Bounds on the spin states of a ligand-bridged chain of four spin-1/2 ions

The cluster has seven orbitals and 10 electrons, with model parameters in eV:
- ions A, B, C and D: orbital d₁ at ε = 1; U = 4
- ligands L, M and P: orbital p at ε = 0; no interaction
Each atom has Σ εᵢnᵢ + U Σ nᵢ↑nᵢ↓. The hopping −t Σσ (c†ᵢσ cⱼσ + h.c.) has t = 1.2 for A(d₁)–L(p), B(d₁)–L(p), B(d₁)–M(p), C(d₁)–M(p), C(d₁)–P(p) and D(d₁)–P(p).

E(S) is this finite model's lowest energy with total spin S, measured from 4 eV, the rounded minimum without hopping. Which spin is lowest, and how much of the Hilbert space does a proof need?

Bounds are rounded outwards (lower ones down, upper ones up, after a tiny safety margin that can shift even round values). Differences and percentages come from the printed numbers.

Write n(s) for an atom with n electrons and spin s. The atomic multiplets used below are
- A, B, C and D: 0(0) at 0; 1(1/2) at 1; 2(0) at 6
- L, M and P: 0 for any filling

Sort the states of spin S into classes by the multiplet on each atom, merging classes that differ by a symmetry of the bond pattern. If a state's parts have lengths xₖ, then ⟨H⟩ ≥ Σ fₖxₖ² − 2Σ τₖₗxₖxₗ, where fₖ is class k's atomic energy and τₖₗ, for l < k, is the norm of the hopping between two classes. So this comparison matrix's lowest eigenvalue bounds E(S) from below. The matrix has 85 classes for S = 0, 73 classes for S = 1 and 19 classes for S = 2, of which the table lists the main ones.

class | A L B M C P D | f | τ to earlier rows, S = 0 | τ to earlier rows, S = 1 | τ to earlier rows, S = 2 | x² at the bound, S = 0 | true weight
1 | 1(1/2) 2(0) 1(1/2) 2(0) 1(1/2) 2(0) 1(1/2) | 0 | – | – | – | 0.642 | 0.667
2 | 1(1/2) 2(0) 1(1/2) 2(0) 2(0) 2(0) 0(0) | 4 | – | – | no such state | 0.010 | 0.010
3 | 1(1/2) 2(0) 2(0) 2(0) 0(0) 2(0) 1(1/2) | 4 | – | – | no such state | 0.012 | 0.006
4 | 2(0) 2(0) 0(0) 2(0) 1(1/2) 2(0) 1(1/2) | 4 | – | – | no such state | 0.016 | 0.015
5 | 1(1/2) 2(0) 1(1/2) 2(0) 2(0) 1(1/2) 1(1/2) | 5 | 1.70 to 1, 1.70 to 2 | 1.70 to 1, 1.70 to 2 | 1.70 to 1 | 0.080 | 0.083
6 | 1(1/2) 2(0) 2(0) 1(1/2) 1(1/2) 2(0) 1(1/2) | 5 | 1.70 to 1, 1.70 to 3 | 1.70 to 1, 1.70 to 3 | 1.70 to 1 | 0.082 | 0.071
7 | 2(0) 1(1/2) 1(1/2) 2(0) 1(1/2) 2(0) 1(1/2) | 5 | 1.70 to 1, 1.70 to 4 | 1.70 to 1, 1.70 to 4 | 1.70 to 1 | 0.095 | 0.096
8 | 2(0) 2(0) 1(1/2) 1(1/2) 1(1/2) 2(0) 1(1/2) | 5 | 1.70 to 4 | 1.70 to 4 | – | 0.004 | 0.003
9 | 1(1/2) 2(0) 2(0) 0(0) 2(0) 2(0) 1(1/2) | 10 | 2.40 to 6 | 2.40 to 6 | no such state | 0.004 | 0.002
10 | 1(1/2) 2(0) 2(0) 1(1/2) 2(0) 1(1/2) 1(1/2) | 10 | 1.20 to 5, 1.20 to 6 | 1.20 to 5, 1.20 to 6 | 1.20 to 5, 1.20 to 6 | 0.005 | 0.005
11 | 2(0) 0(0) 2(0) 2(0) 1(1/2) 2(0) 1(1/2) | 10 | 1.70 to 5, 1.70 to 7 | 1.70 to 5, 1.70 to 7 | no such state | 0.009 | 0.008
12 | 2(0) 1(1/2) 1(1/2) 1(1/2) 2(0) 2(0) 1(1/2) | 10 | 1.20 to 6, 1.20 to 7 | 1.20 to 6, 1.20 to 7 | 1.20 to 6, 1.20 to 7 | 0.006 | 0.005
13 | 2(0) 1(1/2) 1(1/2) 2(0) 2(0) 1(1/2) 1(1/2) | 10 | 1.20 to 5, 1.20 to 7 | 1.20 to 5, 1.20 to 7 | 1.20 to 5, 1.20 to 7 | 0.006 | 0.006
14 | 2(0) 1(1/2) 2(0) 1(1/2) 1(1/2) 2(0) 1(1/2) | 10 | 1.20 to 6, 1.20 to 7, 1.20 to 8 | 1.20 to 6, 1.20 to 7, 1.20 to 8 | 1.20 to 6, 1.20 to 7, 1.20 to 8 | 0.006 | 0.005
the rest | … | … | … | … | … | 0.023 | 0.018

With their entries unrounded, the whole matrices' lowest eigenvalues are at least −1.861, −1.849 and −1.527. Next, keep all states below a cut in f. Alone they give an upper bound. Keeping their coupling to the rest, whose own block is replaced by floors from its comparison matrix, gives a lower bound. For S = 0 the cuts keep 2, 38, 80 and 190 of 196 states. The last row is a verified diagonalization, and the others took 0.9 s in all.

method | E(0) | E(1) | E(2)
classes by charge alone | ≥ −1.861 | ≥ −1.849 | ≥ −1.527
classes by multiplet | ≥ −1.861 | ≥ −1.849 | ≥ −1.527
cut at 1 eV | [−1.861, 0.001] | [−1.849, 0.001] | [−1.527, 0.001]
cut at 6 eV | [−1.861, −1.441] | [−1.849, −1.420] | [−1.527, −1.358]
cut at 10 eV | [−1.861, −1.449] | [−1.801, −1.425] | [−1.527, −1.358]
cut at 16 eV | [−1.795, −1.792] | [−1.716, −1.715] | [−1.527, −1.526]
all states | [−1.7941, −1.7940] | [−1.7158, −1.7157] | [−1.5266, −1.5265]

For S = 0 the multiplet bound misses the last row's upper end by 0.067 eV, or 3.7% of |E(0)|, which measures the gain from hopping. Making the true state's couplings between classes all negative changes nothing, so the slack comes from its parts not attaining the norms and floors. The ground state is a singlet, and the triplet is 78.2 to 78.4 meV higher. Given its upper bound, the rows down to the cut at 16 eV already exclude the other spins shown.

With every hopping scaled, the bound by multiplet and a numerical eigenvector give these brackets.

factor | E(0) | E(1) | E(2) | width/|E(0)|
0.25 | [−0.10871, −0.10833] | [−0.10870, −0.10796] | [−0.10699, −0.10698] | 0.35%
0.5 | [−0.4426, −0.4371] | [−0.443, −0.431] | [−0.41670, −0.41669] | 1.3%
1.5 | [−4.301, −4.075] | [−4.208, −3.779] | [−3.08315, −3.08314] | 5.5%
2 | [−7.472, −7.052] | [−7.206, −6.411] | [−4.90849, −4.90848] | 6.0%